Second-order bounds on the quadrupole moment Θ_zz of ZnF₂

ZnF₂ is linear, in the order F–Zn–F along z. It has F–Zn = 1.73 Å. Ĥ is the Coulomb Hamiltonian of 12 electrons (36 more are frozen) in 9 orbitals: 5σu² 3πu⁴ 7σg² 2πg⁴ of Hartree–Fock (RHF) in cc-pVDZ, and the span of their 3 most occupied MP2 natural virtuals. Its rounded integrals define a finite-basis problem, not the continuum one. Energies are in Eh, with totals counted from E(RHF) = −1976.788 Eh. The Fock levels are 5σu −0.590 (97% on F), 3πu −0.586, 7σg −0.586, 2πg −0.565 (97% on F), 8σg 0.697 and 4πu 1.006. Percentages are uncertified weights of orbitals on sets of like atoms and, below, of vectors in excitations i → a of the RHF determinant (only the largest are listed).

ψ is the lowest of 362 ¹Ag states (in D₂h), and A is the quadrupole moment Θ_zz, ½Σq(3z² − r²) over all charges q, about the centre of nuclear charge (in ea₀²). Operators are projected on these states. Enclose ⟨A⟩ in ψ with a width quadratic in the error of the trial states φ: the normalized Møller–Plesset wavefunctions through a given order. A sharp floor under the second level may be used. Bounds are rounded outwards. Widths are taken from the printed bounds; other table entries, intermediate steps and diagnostics use unrounded values.

As exceptions, shares of the width and ratios quoted in the text come from the printed numbers. The bound s on the sine of φ's angle to ψ is rounded up.

The one-electron matrix of A has the rounded eigenvalues −11.31, −10.57 (×2), −10.12, −9.83 (×2), −6.2 (×2), −4.1, and the nuclei and frozen electrons add 105.32. Filling the unrounded ones from either end with 6 pairs gives A₋ = −19.2 ≤ A ≤ A₊ = 12.8. The second ¹Ag level (87% 7σg → 8σg), rounded down, is β = 0.901. A verified Cholesky factorization of Ĥ − β plus a rank-one term proves that only ψ lies below it (this step needs the whole matrix, and is not timed below). Let E and a be the means in φ, r = (Ĥ − E)φ, σ = ‖r‖ and f = (A − a)φ. By Temple and Eckart, the sine of φ's angle to ψ is at most s = σ/√(σ² + (β − E)²).

For x ⊥ φ, subtracting [Ĥ, |x⟩⟨φ| − |φ⟩⟨x|] from A leaves ⟨A⟩ unchanged since ψ is an eigenstate (the hypervirial theorem). In φ, the mean becomes a′ = a − 2⟨r, x⟩ and the spread ρ = ‖f − Kx‖, where K is Ĥ − E projected off φ. Splitting ψ along and across φ then puts ⟨A⟩ between a′ ∓ 2sρ + s²(A∓ − a′ ∓ 2σ‖x‖), and solving Kx ≈ f removes the term linear in s.

Order 3 has E = −0.0540 and σ = 0.04036, so s = 0.04036/√(0.04036² + 0.9550²) ≈ 0.0423. It has a = −12.7432, ‖f‖ = 4.572 and ⟨r, f⟩ = −0.00938. On f, K has mean 1.3261 and root mean square 1.3665, so the best multiple is x = (1.3261/1.3665²) f = 0.710 f, with ρ = 4.572×√(1 − (1.3261/1.3665)²) ≈ 1.10. With x minimizing ρ among m vectors f, Kf, …:
m | ms | ρ | ‖x‖ | a′ | 2sρ | lower | upper
0 | – | 4.57 | 0 | −12.7432 | 0.386 | −13.15 | −12.31
1 | 0.6 | 1.10 | 3.25 | −12.7299 | 0.0931 | −12.84 | −12.59
2 | 2 | 0.794 | 3.39 | −12.7231 | 0.0670 | −12.81 | −12.61
4 | 4 | 0.308 | 3.62 | −12.7233 | 0.0260 | −12.77 | −12.65
8 | 6 | 0.00623 | 3.70 | −12.7235 | 0.000526 | −12.737 | −12.676
16 | 8 | 4.61×10⁻⁶ | 3.70 | −12.7235 | 3.89×10⁻⁷ | −12.736 | −12.677

At m = 8 the bounds are −12.7235 − 0.000526 − 0.00178×(6.48 + 0.30) and −12.7235 + 0.000526 + 0.00178×(25.52 + 0.30). The two terms in ρ are then 1.7% of the width, against 92% at m = 0. The last x is 73% 7σg → 8σg and 21% 3πu → 4πu, and its largest contributions to a′ − a are 0.022 (7σg → 8σg), 0.018 (3πu → 4πu) and −0.0071 (5σu 2πg → 8σg 4πu).

Diagonalization gives −12.72299, from which these errors are counted. Each row uses the first m within 15% of its best width, and the last column divides its width by 0.348, the distance from RHF's −13.071 to the uncertified true −12.723 (A₋ or A₊ marks a bound no better than that):
φ | dimension | σ | s | error of a | of the last a′ | width at m = 0 | m used | lower | upper | relative width
RHF | 1 | 0.402 | 0.408 | −0.35 | −0.075 | 15 | 4 | −14.8 | −7.6 | 21
order 1 | 34 | 0.135 | 0.141 | −0.22 | −0.0074 | 3.3 | 8 | −12.89 | −12.20 | 2.0
order 2 | 249 | 0.0694 | 0.0726 | 0.014 | −0.0018 | 1.6 | 8 | −12.77 | −12.58 | 0.55
order 3 | 362 | 0.0404 | 0.0423 | −0.020 | −0.00051 | 0.84 | 8 | −12.737 | −12.676 | 0.18
order 4 | 362 | 0.0243 | 0.0255 | 0.0064 | −0.00017 | 0.50 | 8 | −12.728 | −12.706 | 0.063
order 6 | 362 | 0.00874 | 0.00916 | 0.0020 | −1.9×10⁻⁵ | 0.18 | 8 | −12.7237 | −12.7207 | 0.0086
order 8 | 362 | 0.00307 | 0.00322 | 0.00064 | −2.3×10⁻⁶ | 0.060 | 8 | −12.72309 | −12.72271 | 0.0011

From order 1 to order 8, s falls 44-fold, the plain width 55-fold and the corrected one 1800-fold. The RHF value, −13.071248, is first excluded by order 1, and order 8 proves that correlation in this space raises ⟨A⟩ by 0.34815 to 0.34854 ea₀². ⟨A⟩ is negative, as RHF is the first to prove. Of the uncertified shift, 0.348, changes of occupation (chiefly 5σu −0.009, 3πu −0.010, 2πg −0.012, 8σg +0.015 and 4πu +0.023) supply 0.135. The other 0.213 is off-diagonal, A_pq times the density matrix, with its largest terms from 3πu–4πu (4×1.64×0.0169 ≈ 0.11) and 7σg–8σg (2×2.63×0.0195 ≈ 0.10).